A one-dimensional mixture of three Bose gases with contact repulsion

Spinless particles fill an infinite line, with ħ = 1, total density 1 and pair potentials λc δ(x − x′). We bound the ground-state energy per particle, E, at λ = 0.05, 0.2, 0.5 and 5.

Species | Density | Mass | c with A | c with B | c with C
A (boson) | 0.2 | 1 | 8 | 5 | 3
B (boson) | 0.5 | 1 | 5 | 8 | 1
C (boson) | 0.3 | 4 | 3 | 1 | 6

Bounds on E and e(γ) are rounded outwards (lower ones down, upper ones up). Gaps come from the printed numbers.

A Lieb–Liniger gas of density n, inverse mass μ and coupling g has the energy density μn³e(γ)/2, with γ = g/(μn). Here e rises from γ at weak coupling to π²/3, and is enclosed from its integral equation, at the unrounded γ. The lowest state of any symmetry is bosonic, so this is a lower bound for any set of species that share μ and g. Split H into such pieces, where the μ's of those that hold a species add to at most its 1/mass, and the g's of those that hold a pair to at most its λc. The pieces' energies add to a lower bound.

λ | Piece | n | μ | g | γ | e(γ) ≥ | Energy
0.05 | ABC | 1 | 0.097 | 0.05 | 0.515 | 0.3754 | 0.01821
0.05 | AB | 0.7 | 0.6 | 0.2 | 0.476 | 0.3512 | 0.03614
0.05 | AC | 0.5 | 0.099 | 0.1 | 2.02 | 1.057 | 0.00654
0.05 | A | 0.2 | 0.204 | 0.05 | 1.23 | 0.7448 | 0.00061
0.05 | B | 0.5 | 0.303 | 0.15 | 0.990 | 0.6342 | 0.01201
0.05 | C | 0.3 | 0.054 | 0.15 | 9.26 | 2.255 | 0.00164
So E ≥ 0.0751.
0.2 | ABC | 1 | 0.13 | 0.2 | 1.54 | 0.8778 | 0.0571
0.2 | AB | 0.7 | 0.6 | 0.8 | 1.90 | 1.016 | 0.1045
0.2 | AC | 0.5 | 0.12 | 0.4 | 6.67 | 2.003 | 0.0150
0.2 | A | 0.2 | 0.15 | 0.2 | 6.67 | 2.003 | 0.0012
0.2 | B | 0.5 | 0.27 | 0.6 | 4.44 | 1.671 | 0.0282
So E ≥ 0.206. Unused coupling: CC 0.6.
0.5 | ABC | 1 | 0.16 | 0.5 | 3.13 | 1.384 | 0.1107
0.5 | AB | 0.7 | 0.66 | 2 | 4.33 | 1.649 | 0.1867
0.5 | AC | 0.5 | 0.0865 | 1 | 23.1 | 2.790 | 0.0151
0.5 | A | 0.2 | 0.0935 | 0.5 | 26.7 | 2.850 | 0.0011
0.5 | B | 0.5 | 0.18 | 1.5 | 16.7 | 2.630 | 0.0296
0.5 | C | 0.3 | 0.0035 | 1.5 | 1430 | 3.280 | 0.0002
So E ≥ 0.343.
5 | ABC | 1 | 0.25 | 5 | 20.0 | 2.724 | 0.3405
5 | AB | 0.7 | 0.75 | 20 | 38.1 | 2.970 | 0.3820
So E ≥ 0.722. Unused coupling: AA 15, AC 10, BB 15, CC 25.

From above, a group of species shares one Lieb–Liniger wavefunction, with μ averaged over its particles and g over its pairs. Groups that overlap are independent, and add the mean field λc n n′ for each two of their species. Separate domains divide the line; n is then the density inside one, and its energy is weighted by its share.

λ | Group | Domain (share) | n | μ | g | γ | e(γ) ≤ | Energy
0.05 | AB | 1 (1) | 0.7 | 1 | 83/245 | 0.484 | 0.3561 | 0.06107
0.05 | C | 1 (1) | 0.3 | 0.25 | 0.3 | 4.00 | 1.585 | 0.00535
Mean field adds 0.01650, so E ≤ 0.0830.
0.2 | AB | 1 (1) | 0.7 | 1 | 332/245 | 1.94 | 1.028 | 0.1763
0.2 | C | 1 (1) | 0.3 | 0.25 | 1.2 | 16.0 | 2.609 | 0.0088
Mean field adds 0.0660, so E ≤ 0.252.
0.5 | A | 1 (0.26) | 10/13 | 1 | 4 | 5.20 | 1.802 | 0.1066
0.5 | B | 2 (0.74) | 25/37 | 1 | 4 | 5.92 | 1.908 | 0.2178
0.5 | C | 2 (0.74) | 15/37 | 0.25 | 3 | 29.6 | 2.889 | 0.0178
Mean field adds 0.1014, so E ≤ 0.444.
5 | AB | 1 (0.78) | 35/39 | 1 | 1660/49 | 37.7 | 2.969 | 0.8369
5 | C | 2 (0.22) | 15/11 | 0.25 | 30 | 88.0 | 3.146 | 0.2194
So E ≤ 1.057.

Method | λ = 0.05 | λ = 0.2 | λ = 0.5 | λ = 5
E ≥, pieces of one species (0.1 s per λ) | 0.0431 | 0.105 | 0.155 | 0.219
E ≥, pieces of up to two species (0.06 s) | 0.0742 | 0.199 | 0.322 | 0.574
E ≥, pieces of up to three species (0.07 s) | 0.0751 | 0.206 | 0.343 | 0.722
E ≤, all independent | 0.0847 | 0.272 | 0.571 | 4.370
E ≤, one group | 0.0893 | 0.279 | 0.516 | 1.118
E ≤, all apart | 0.1324 | 0.375 | 0.625 | 1.070
E ≤, best grouping | 0.0830 | 0.252 | 0.444 | 1.057
best gap/upper bound | 9.5% | 18% | 23% | 32%